How strongly is ¹¹⁵In⁺–⁸⁴Kr bound?

Let ρ = r/(3.4 Å) > 0 be the scaled separation in ¹¹⁵In⁺–⁸⁴Kr, and u = 1/ρ. At rotational quantum number J, in cm⁻¹,

H = −B d²/dρ² + BJ(J + 1)u² + V, B = 0.03007, V = −1500u⁴ + 3990u⁶ − 17360u⁸ + 23520u¹⁰ − 12250u¹² + 2310u¹⁴.

B belongs to the reduced mass 48.5 daltons. V was fitted to counterpoise-corrected CCSD(T) energies in a diffuse triple-zeta basis from 2.8 to 7.3 Å (rms error 0.6% of the depth), so its coefficients are not the true long-range constants. The rounded numbers define H, whose continuum starts at 0.

Bound the lowest energy E at J = 0, and find the highest J at which H has a negative eigenvalue. All claims are about this model, not about experiment.

Bounds, including the tabulated min U and any figure marked "at least" or "at most", are rounded outwards (lower ones down, upper ones up). The percentages below come from the printed numbers.

V is lowest at u = 1.0078 (r = 3.374 Å), so E ≥ −1291.58. The harmonic quantum there is 57.36. For any W(u), H = B(−d/dρ + W)(d/dρ + W) + U at J = 0, with U = V − 0.03007(W² + u² dW/du), so E ≥ min U. The wall 2310u¹⁴ keeps U bounded below only if W has degree at most 7, with a top coefficient of at most 278 in size. With a constant and one power, the bounds and their slack (the distance to the best upper bound below, −1263.07528) are:

W | min U | slack/zero-point energy (28.5)
206 − 205u | −1286 | 80%
206 − 204u² | −1280 | 59%
205 − 200u³ | −1274 | 38%
205 − 201u⁴ | −1266.7 | 13%
148 − 143u⁵ | −1269.4 | 22%
101 − 97u⁶ | −1274 | 38%
70 − 66u⁷ | −1277 | 49%

The best of these has U ≈ −1263.692 + 978.069u⁴ + 24.176u⁵ + 3990.000u⁶ − 18574.858u⁸ + 23520.000u¹⁰ − 12250.000u¹² + 2310.000u¹⁴, with minima −1263.69 at u = 0 and −1266.61 at u = 1.01. Each row below adds the power for which the search found the highest bound (the time is for its last solution alone):

added | W | min U | slack | time
u | 200.475 + 18.21u − 214.2u⁴ | −1265.6 | 8.9% | 300 ms
u⁶ | 9.98556 + 375.241u − 493.932u⁴ + 113.571082u⁶ | −1263.07577 | 0.0017% | 300 ms

From above, ρ^935 exp(−939.2ρ) has ⟨uⁿ⟩ = 1878.4ⁿ(1870 − n)!/1870!. Its kinetic energy is 14.1919 and ⟨V⟩ = −1532.0449 + 4131.7953 − 18265.5612 + 25198.2701 − 13392.2431 + 2582.5442, so E ≤ −1263.047. With the same exponential, Ritz's method gives −1263.07521 with ρ^934 to ρ^937 and −1263.07528 with ρ^932 to ρ^941. The dissociation energy of ¹¹⁵In⁺–⁸⁴Kr thus lies in [1263.07528, 1263.07577] cm⁻¹, at least 97.7% of the well's depth. The harmonic level, min V plus half the quantum or −1262.9, is too high by at least 0.17.

Rotation unbinds the pair once 0.03007J(J + 1) + U/u² ≥ 0 everywhere. With W = 0, V/u² ≥ −1348.269, which rules out J ≥ 212. With W = 202u − 241u⁴,

U/u² ≈ −1233.0504 − 1500.0000u² + 2956.7230u³ + 3990.0000u⁴ − 19106.4957u⁶ + 23520.0000u⁸ − 12250.0000u¹⁰ + 2310.0000u¹² ≥ −1330.0471,

and 0.03007·210·211 = 1332.4017 rules out J ≥ 210. At J = 209, 60 powers of ρ give an energy of at most −6.32. So the last bound rotational level of ¹¹⁵In⁺–⁸⁴Kr has J = 209.

Gaps and ratios use the printed bounds unless stated. Intermediate decimals and uncertified values are each rounded from full precision. The final lower bound is that of the W with 4 adjustable terms.